Local energies for a lattice exciton on an open chain of five sites

The bonds ⟨ij⟩ are 1–2, 2–3, 3–4, 4–5. An electron hops with amplitude −t and a hole with −t′. They have energy U on the same site and V on bonded sites. Enclose the lowest eigenvalue E₀ for
  (a) t = 1 on 1–2, 4–5 and 2 elsewhere; t′ = 4 on 1–2, 4–5 and 3 elsewhere; U = −8; V = 0
  (b) t = 3 on 1–2, 4–5 and 2 elsewhere; t′ = 2 on 1–2, 4–5 and 4 elsewhere; U = −12; V = −1

Bounds are rounded outwards (lower ones down, upper ones up). Percentages come from the rounded numbers as printed.

(a) Let ψ depend on the particles' sites, in the order named. No off-diagonal element is positive, so by Perron–Frobenius some ground state is nonnegative and has every symmetry. Up to the site permutation (1 5)(2 4), the amplitudes (with their weights) are ψ₁ on [1,1] (2), ψ₂ on [1,2] (2), ψ₃ on [1,3] (2), ψ₄ on [1,4] (2), ψ₅ on [1,5] (2), ψ₆ on [2,1] (2), ψ₇ on [2,2] (2), ψ₈ on [2,3] (2), ψ₉ on [2,4] (2), ψ₁₀ on [2,5] (2), ψ₁₁ on [3,1] (2), ψ₁₂ on [3,2] (2), ψ₁₃ on [3,3] (1). The weight w counts the configurations that share an amplitude. H is symmetric for the squared norm Σ wψ², and ⟨H⟩ = Σ wψ(Hψ)/Σ wψ². On the amplitudes, H acts as
  (Hψ)₁ = −8ψ₁ − 4ψ₂ − ψ₆
  (Hψ)₂ = −4ψ₁ − 3ψ₃ − ψ₇
  (Hψ)₃ = −3ψ₂ − 3ψ₄ − ψ₈
  (Hψ)₄ = −3ψ₃ − 4ψ₅ − ψ₉
  (Hψ)₅ = −4ψ₄ − ψ₁₀
  (Hψ)₆ = −ψ₁ − 4ψ₇ − 2ψ₁₁
  (Hψ)₇ = −ψ₂ − 4ψ₆ − 8ψ₇ − 3ψ₈ − 2ψ₁₂
  (Hψ)₈ = −ψ₃ − 3ψ₇ − 3ψ₉ − 2ψ₁₃
  (Hψ)₉ = −ψ₄ − 3ψ₈ − 4ψ₁₀ − 2ψ₁₂
  (Hψ)₁₀ = −ψ₅ − 4ψ₉ − 2ψ₁₁
  (Hψ)₁₁ = −2ψ₆ − 2ψ₁₀ − 4ψ₁₂
  (Hψ)₁₂ = −2ψ₇ − 2ψ₉ − 4ψ₁₁ − 3ψ₁₃
  (Hψ)₁₃ = −4ψ₈ − 6ψ₁₂ − 8ψ₁₃
The row sums are −13, −8, −7, −8, −5, −7, −18, −9, −10, −7, −8, −11, −18, so E₀ ≥ −18 (Gershgorin).

For any positive ψ, the lowest level is a weighted average of the entry-by-entry ratios Hψ/ψ, as the overlap of ψ with that nonnegative ground state shows. So the least ratio is a lower bound (Barta), while ⟨H⟩ is an upper bound. ψ = (2, 2, 1, 1, 1, 2, 5, 3, 2, 1, 2, 3, 6) gives Hψ = (−26, −16, −12, −9, −5, −26, −65, −34, −20, −13, −18, −40, −78), with ratios of about −13, −8, −12, −9, −5, −13, −13, −11.33, −10, −13, −9, −13.33, −13. The least gives E₀ ≥ −40/3 ≥ −13.3334, and ⟨H⟩ = (−104 − 64 − 24 − 18 − 10 − 104 − 650 − 204 − 80 − 26 − 72 − 240 − 468)/(8 + 8 + 2 + 2 + 2 + 8 + 50 + 18 + 8 + 2 + 8 + 18 + 36) = −1032/85 ≤ −12.1411.

ψ = (4, 3, 2, 2, 1, 6, 14, 7, 4, 2, 4, 8, 16) gives Hψ = (−50, −36, −22, −14, −10, −68, −176, −88, −47, −25, −48, −100, −204), with ratios of about −12.5, −12, −11, −7, −10, −11.33, −12.57, −12.57, −11.75, −12.5, −12, −12.5, −12.75. The least gives E₀ ≥ −51/4 = −12.75, and ⟨H⟩ = (−400 − 216 − 88 − 56 − 20 − 816 − 4928 − 1232 − 376 − 100 − 384 − 1600 − 3264)/(32 + 18 + 8 + 8 + 2 + 72 + 392 + 98 + 32 + 8 + 32 + 128 + 256) = −6740/543 ≤ −12.4125.

Hence −12.75 ≤ E₀ ≤ −12.4125, a gap of 7.6% of the trial energy's depth below the best unsymmetrized configuration (at −8). Numerically (uncertified) E₀ ≈ −12.4616, so the lower bound has 85% of the slack.

(b) Now
  (Hψ)₁ = −12ψ₁ − 2ψ₂ − 3ψ₆
  (Hψ)₂ = −2ψ₁ − ψ₂ − 4ψ₃ − 3ψ₇
  (Hψ)₃ = −4ψ₂ − 4ψ₄ − 3ψ₈
  (Hψ)₄ = −4ψ₃ − 2ψ₅ − 3ψ₉
  (Hψ)₅ = −2ψ₄ − 3ψ₁₀
  (Hψ)₆ = −3ψ₁ − ψ₆ − 2ψ₇ − 2ψ₁₁
  (Hψ)₇ = −3ψ₂ − 2ψ₆ − 12ψ₇ − 4ψ₈ − 2ψ₁₂
  (Hψ)₈ = −3ψ₃ − 4ψ₇ − ψ₈ − 4ψ₉ − 2ψ₁₃
  (Hψ)₉ = −3ψ₄ − 4ψ₈ − 2ψ₁₀ − 2ψ₁₂
  (Hψ)₁₀ = −3ψ₅ − 2ψ₉ − 2ψ₁₁
  (Hψ)₁₁ = −2ψ₆ − 2ψ₁₀ − 2ψ₁₂
  (Hψ)₁₂ = −2ψ₇ − 2ψ₉ − 2ψ₁₁ − ψ₁₂ − 4ψ₁₃
  (Hψ)₁₃ = −4ψ₈ − 8ψ₁₂ − 12ψ₁₃
The row sums are −17, −10, −11, −9, −5, −8, −23, −14, −11, −7, −6, −11, −24, so E₀ ≥ −24.

ψ = (1, 1, 1, 1, 1, 1, 3, 2, 1, 1, 1, 2, 5) gives Hψ = (−17, −16, −14, −9, −5, −12, −53, −31, −17, −7, −8, −32, −84), with ratios of about −17, −16, −14, −9, −5, −12, −17.67, −15.5, −17, −7, −8, −16, −16.8. The least gives E₀ ≥ −53/3 ≥ −17.6667, and ⟨H⟩ = (−34 − 32 − 28 − 18 − 10 − 24 − 318 − 124 − 34 − 14 − 16 − 128 − 420)/(2 + 2 + 2 + 2 + 2 + 2 + 18 + 8 + 2 + 2 + 2 + 8 + 25) = −1200/77 ≤ −15.5844.

ψ = (4, 4, 3, 2, 1, 3, 13, 7, 3, 1, 2, 7, 18) gives Hψ = (−65, −63, −45, −23, −7, −45, −216, −116, −50, −13, −22, −115, −300), with ratios of about −16.25, −15.75, −15, −11.5, −7, −15, −16.62, −16.57, −16.67, −13, −11, −16.43, −16.67. The least gives E₀ ≥ −50/3 ≥ −16.6667, and ⟨H⟩ = (−520 − 504 − 270 − 92 − 14 − 270 − 5616 − 1624 − 300 − 26 − 88 − 1610 − 5400)/(32 + 32 + 18 + 8 + 2 + 18 + 338 + 98 + 18 + 2 + 8 + 98 + 324) = −8167/498 ≤ −16.3995.

Hence −16.6667 ≤ E₀ ≤ −16.3995, a gap of 6.1% of the trial energy's depth below the best unsymmetrized configuration (at −12). Numerically E₀ ≈ −16.4686, so the lower bound has 74% of the slack.